The dipole moment μ_z of hypofluorous acid from density matrices under an energy cap

Hypofluorous acid, HOF, lies in the yz plane, with z pointing from O to F and H on the +y side. It has O–H = 0.97 Å, O–F = 1.42 Å and ∠HOF = 98°. Ĥ is the Coulomb Hamiltonian of 12 electrons (6 more are frozen) in 8 orbitals: 4a′² 5a′² 1a″² 6a′² 7a′² 2a″² of Hartree–Fock (RHF) in cc-pVDZ, and the 2 virtual combinations closest to the STO-3G space. Its rounded integrals define a finite-basis problem, not the continuum one. Energies are in mEh, with totals counted from E(RHF) = −174.746 Eh. The Fock levels are 4a′ −1311 (62% on O), 5a′ −772 (49% on O), 1a″ −717 (72% on F), 6a′ −679 (66% on F), 7a′ −599 (53% on F), 2a″ −536 (72% on O), 8a′ 268 (58% on O) and 9a′ 494 (64% on H). Percentages are uncertified weights of orbitals on atoms and, below, of vectors in excitations i → a of the RHF determinant (only the largest are listed).

ψ is the lowest of 184 ¹A′ states (in Cs), and A is the dipole moment μ_z, Σqz over all charges q, about the centre of nuclear charge (in D). Operators are projected on these states. Enclose ⟨A⟩ in ψ by semidefinite programs over the 616 elements of the one- and two-electron density matrices, given the electron number N, the spin S and an upper bound U on the energy. Bounds are rounded outwards. Widths are taken from the printed bounds; other table entries, intermediate steps and diagnostics use unrounded values.

The one-electron matrix of A has the rounded eigenvalues −4.01, −3.45, −3.44, 0.99, 3.36, 3.41, 4.09, 4.76, and the frozen electrons add −3.80. Filling the unrounded ones from either end with 6 pairs gives A₋ = −10.1 ≤ A ≤ A₊ = 22.6. Shell by shell, RHF gives −3.797 (frozen electrons) + 2×1.783 (4a′) + 2×0.710 (5a′) − 2×1.572 (1a″) − 2×1.117 (6a′) − 2×0.020 (7a′) + 2×1.530 (2a″) ≈ −1.17. Every state has ⟨O†O⟩ ≥ 0 for O ~ aa (D), a†a† (Q) and a†a (G), and ⟨O†O + OO†⟩ ≥ 0 for aaa (T1). For O ~ a†a that keep its spin and spatial symmetry, the eigenstate ψ also obeys 16 Brillouin equations ⟨[Ĥ, O]⟩ = 0 (B) and, being the lowest, stability, ⟨[O†, [Ĥ, O]]⟩ ≥ 0 (St). So ⟨A⟩ lies between the extremes of A over all density matrices that pass these tests and have ⟨Ĥ⟩ ≤ U; no gap is needed. With U = −73.79, from full CI, verified dual solutions give these intervals, whose widths are in units of 0.318, the distance from RHF's −1.168 to the uncertified true −0.850:
conditions | largest block | seconds | energy ≥ | ⟨A⟩ | width
D and occupations ≤ 2 | 24 | 0.40 | −12947 | [−10.1, 22.6] | 100
DQ | 24 | 0.71 | −159 | [−3.1, 2.3] | 17
DQG | 40 | 2.0 | −76.8 | [−1.4, −0.3] | 3.5
DQG + B | 40 | 1.9 | −76.8 | [−0.96, −0.73] | 0.72
DQG + T1 | 94 | 8.7 | −75.7 | [−1.25, −0.44] | 2.5
DQG + T1 + B | 94 | 7.9 | −75.7 | [−0.93, −0.75] | 0.57

B removes 79% of the DQG width. It cannot raise the energy bound, since the relaxed set is closed under orbital rotations. T1 takes the distance from that bound to U from 3.01 to 1.91, for which a square-root law predicts a width of 1.1×√(1.91/3.01) ≈ 0.88; it is 0.81. Keeping occupations between 0 and 2, DQG + B gives [−0.98, −0.71] without D, [−1.6, 0.1] without Q and [−1.4, 1.5] without G.

On states of this N and S, with the squares O†O sorted by O's spin, the DQG certificates read, with rounded multipliers, A + 1.4 ⪰ 0.0843(U − Ĥ) + squares, whose mean in ψ includes 67% from singlet G, 13% from triplet G and 10% from singlet Q; and −0.3 − A ⪰ 0.0829(U − Ĥ) + squares, whose mean in ψ includes 69% from singlet G, 12% from triplet G and 8.9% from singlet Q. DQG's extreme one-electron density matrices (uncertified) differ most in:
element | of A | at the minimum | in ψ | at the maximum
6a′–8a′ | 2.82 | −0.032 | 0.028 | 0.088
7a′–8a′ | 1.17 | −0.040 | −0.007 | 0.026
7a′–9a′ | 0.29 | 0.010 | 0.026 | 0.040
5a′–9a′ | 0.17 | 0.010 | 0.023 | 0.036
The minimum has |⟨[Ĥ, O]⟩| = 130 for the rotation of 6a′ into 8a′, and a violated doublet T1 condition, led by a(5a′) a(6a′) a(9a′). The maximum has |⟨[Ĥ, O]⟩| = 130 for the rotation of 6a′ into 8a′, and a violated doublet T1 condition, led by a(5a′) a(6a′) a(9a′).

Looser caps give these intervals, beside the extremes over genuine states under the same cap:
cap U | all ¹A′ states (uncertified) | DQG | DQG + B | DQG + B + St
none | – | [−10.1, 22.6] | [−7.1, 22.4] | [−4.5, 11.3]
0 (RHF) | [−3.4, 1.6] | [−3.5, 1.7] | [−1.6, 0.1] | [−1.5, 0.1]
−71.6 (CISD) | [−1.28, −0.42] | [−1.6, −0.1] | [−1.00, −0.69] | [−1.00, −0.69]
−73.79 (full CI) | [−0.870, −0.830] | [−1.4, −0.3] | [−0.96, −0.73] | [−0.96, −0.73]

Under the RHF and CISD caps, DQG + B gives a narrower interval than perfect knowledge of which density matrices belong to states would. With no cap, B and St leave 48% of DQG's interval, and B alone 90%. The RHF value, −1.168, is first excluded by DQG + B, and DQG + T1 + B proves that correlation in this space raises ⟨A⟩ by 0.23 to 0.42 D. ⟨A⟩ is negative, as DQG is the first to prove.